Uncertainty principles compared for an octic potential in three dimensions

(a) A particle in three dimensions has H = −∇² + V with V = 2r⁸ + 2r⁴ − 2r² (ħ²/2m = 1). E₀ is its lowest energy with angular momentum ℓ = 1. Find which inequalities for the kinetic energy T bound E₀, and how well.
(b) As in (a), with V = 2r⁸ + 9r⁴ − 2r².

Bounds are rounded outwards (lower ones down, upper ones up). Gaps and percentages come from the rounded numbers as printed.

(a) Writing ψ = rYf(r), with Y a spherical harmonic, makes f a radial function in 5 dimensions, with ∇²f = f″ + 4f′/r and weight r⁴.

The radial field r^q has divergence (q + 4)r^(q − 1), so Cauchy–Schwarz gives 4T⟨r^(2q)⟩ ≥ (q + 4)²⟨r^(q − 1)⟩². The power means ⟨r^k⟩^(1/k) grow with k.

Hardy, q = −1. T ≥ (9/4)⟨1/r²⟩, so H ≥ U = 2r⁸ + 2r⁴ − 2r² + 9/(4r²), and
  r²(U − 13/4) = 2r¹⁰ + 2r⁶ − 2r⁴ − 13r²/4 + 9/4 = (r² − 3/4)²(2r⁶ + 3r⁴ + 43r²/8 + 311/384) + (1369/384)(r² − 105/148)² ≥ 0
gives E₀ ≥ 13/4 = 3.25.

Coulomb, q = 0. With s = 1/⟨1/r⟩, T ≥ 4/s². But ⟨r²⟩ ≥ s² points the wrong way for −2r², so the minimum of 2s⁸ + 2s⁴ − 2s² + 4/s², about 5.486, is not shown to be a bound.

Heisenberg, q = 1. With s = √⟨r²⟩, T ≥ 25/(4s²), while ⟨r⁸⟩ ≥ s⁸, ⟨r⁴⟩ ≥ s⁴ and ⟨r²⟩ = s². So ⟨H⟩ ≥ F = 2s⁸ + 2s⁴ − 2s² + 25/(4s²), and
  s²(F − 121/15) = 2s¹⁰ + 2s⁶ − 2s⁴ − 121s²/15 + 25/4 = s²(s² − 9/10)²(2s⁴ + 18s²/5 + 343/50) + (929/125)(s² − 11/12)² + 31s²/15000 + 91/18000 ≥ 0
gives E₀ ≥ 121/15 > 8.06.

Upper bound. The mean energy of any trial state is at least E₀. The state f = e^(−ar²/2) has ⟨rⁿ⁺²⟩/⟨rⁿ⟩ = (n + 5)/(2a), and kinetic energy 5a/2. So ⟨H⟩ = 5a/2 + 3465/(8a⁴) + 35/(2a²) − 5/a, which has a minimum near a = 3.79, and a = 4 gives E₀ ≤ 10 + 3465/2048 + 35/32 − 5/4 = 23625/2048 < 11.54.

A more flexible state does better. Take f = (1 + 2r²)φ with φ = e^(−5r²/2), so that f′/φ = −10r³ − r. Averaging over the normalized φ², ⟨rⁿ⁺²⟩/⟨rⁿ⟩ = (n + 5)/10, so ⟨r²⟩ = 1/2, ⟨r⁴⟩ = 7/20, ⟨r⁶⟩ = 63/200, ⟨r⁸⟩ = 693/2000, ⟨r¹⁰⟩ = 9009/20000 and ⟨r¹²⟩ = 27027/40000. Then
  norm = ⟨4r⁴ + 4r² + 1⟩ = 7/5 + 2 + 1 = 22/5
  kinetic = ⟨100r⁶ + 20r⁴ + r²⟩ = 63/2 + 7 + 1/2 = 39
  potential = ⟨8r¹² + 8r¹⁰ + 10r⁸ − 6r⁴ − 2r²⟩ = 27027/5000 + 9009/2500 + 693/200 − 21/10 − 1 = 4687/500
and E₀ ≤ (39 + 4687/500)/(22/5) = 24187/2200 < 11.00.

So 8.06 ≤ E₀ ≤ 11.00, a gap of 26% of the height above the bottom of the well (11.2). Numerically (uncertified) E₀ ≈ 10.791. On the same scale the lower bounds 3.25 and 8.06 miss it by 67% and 24%, and the upper bounds 11.54 and 11.00 by 6.7% and 1.9%.

(b) Hardy, q = −1. T ≥ (9/4)⟨1/r²⟩, so H ≥ U = 2r⁸ + 9r⁴ − 2r² + 9/(4r²), and
  r²(U − 23/4) = 2r¹⁰ + 9r⁶ − 2r⁴ − 23r²/4 + 9/4 = (r² − 1/2)²(2r⁶ + 2r⁴ + 21r²/2 + 7) + (r² − 11/16)² + 7/256 ≥ 0
gives E₀ ≥ 23/4 = 5.75.

Coulomb, q = 0. With s = 1/⟨1/r⟩, T ≥ 4/s². But ⟨r²⟩ ≥ s² points the wrong way for −2r², so the minimum of 2s⁸ + 9s⁴ − 2s² + 4/s², about 8.963, is not shown to be a bound.

Heisenberg, q = 1. With s = √⟨r²⟩, T ≥ 25/(4s²), while ⟨r⁸⟩ ≥ s⁸, ⟨r⁴⟩ ≥ s⁴ and ⟨r²⟩ = s². So ⟨H⟩ ≥ F = 2s⁸ + 9s⁴ − 2s² + 25/(4s²), and
  s²(F − 62/5) = 2s¹⁰ + 9s⁶ − 2s⁴ − 62s²/5 + 25/4 = (s² − 2/3)²(2s⁶ + 8s⁴/3 + 35s²/3 + 22/105) + (11492/945)(s² − 37/52)² ≥ 0
gives E₀ ≥ 62/5 = 12.4.

Upper bound. The state f = e^(−ar²/2) has ⟨rⁿ⁺²⟩/⟨rⁿ⟩ = (n + 5)/(2a), and kinetic energy 5a/2. So ⟨H⟩ = 5a/2 + 3465/(8a⁴) + 315/(4a²) − 5/a, which has a minimum near a = 4.46, and a = 9/2 gives E₀ ≤ 45/4 + 770/729 + 35/9 − 10/9 = 43985/2916 < 15.09.

A more flexible state does better. Take f = (1 + 2r²)φ with φ = e^(−3r²), so that f′/φ = −12r³ − 2r. Averaging over the normalized φ², ⟨rⁿ⁺²⟩/⟨rⁿ⟩ = (n + 5)/12, so ⟨r²⟩ = 5/12, ⟨r⁴⟩ = 35/144, ⟨r⁶⟩ = 35/192, ⟨r⁸⟩ = 385/2304, ⟨r¹⁰⟩ = 5005/27648 and ⟨r¹²⟩ = 25025/110592. Then
  norm = ⟨4r⁴ + 4r² + 1⟩ = 35/36 + 5/3 + 1 = 131/36
  kinetic = ⟨144r⁶ + 48r⁴ + 4r²⟩ = 105/4 + 35/3 + 5/3 = 475/12
  potential = ⟨8r¹² + 8r¹⁰ + 38r⁸ + 28r⁶ + r⁴ − 2r²⟩ = 25025/13824 + 5005/3456 + 7315/1152 + 245/48 + 35/144 − 5/6 = 65075/4608
and E₀ ≤ (475/12 + 65075/4608)/(131/36) < 14.76.

So 12.40 ≤ E₀ ≤ 14.76, a gap of 16% of the height above the bottom of the well (14.8). Numerically (uncertified) E₀ ≈ 14.681. On the same scale the lower bounds 5.75 and 12.40 miss it by 60% and 15%, and the upper bounds 15.09 and 14.76 by 2.8% and 0.53%.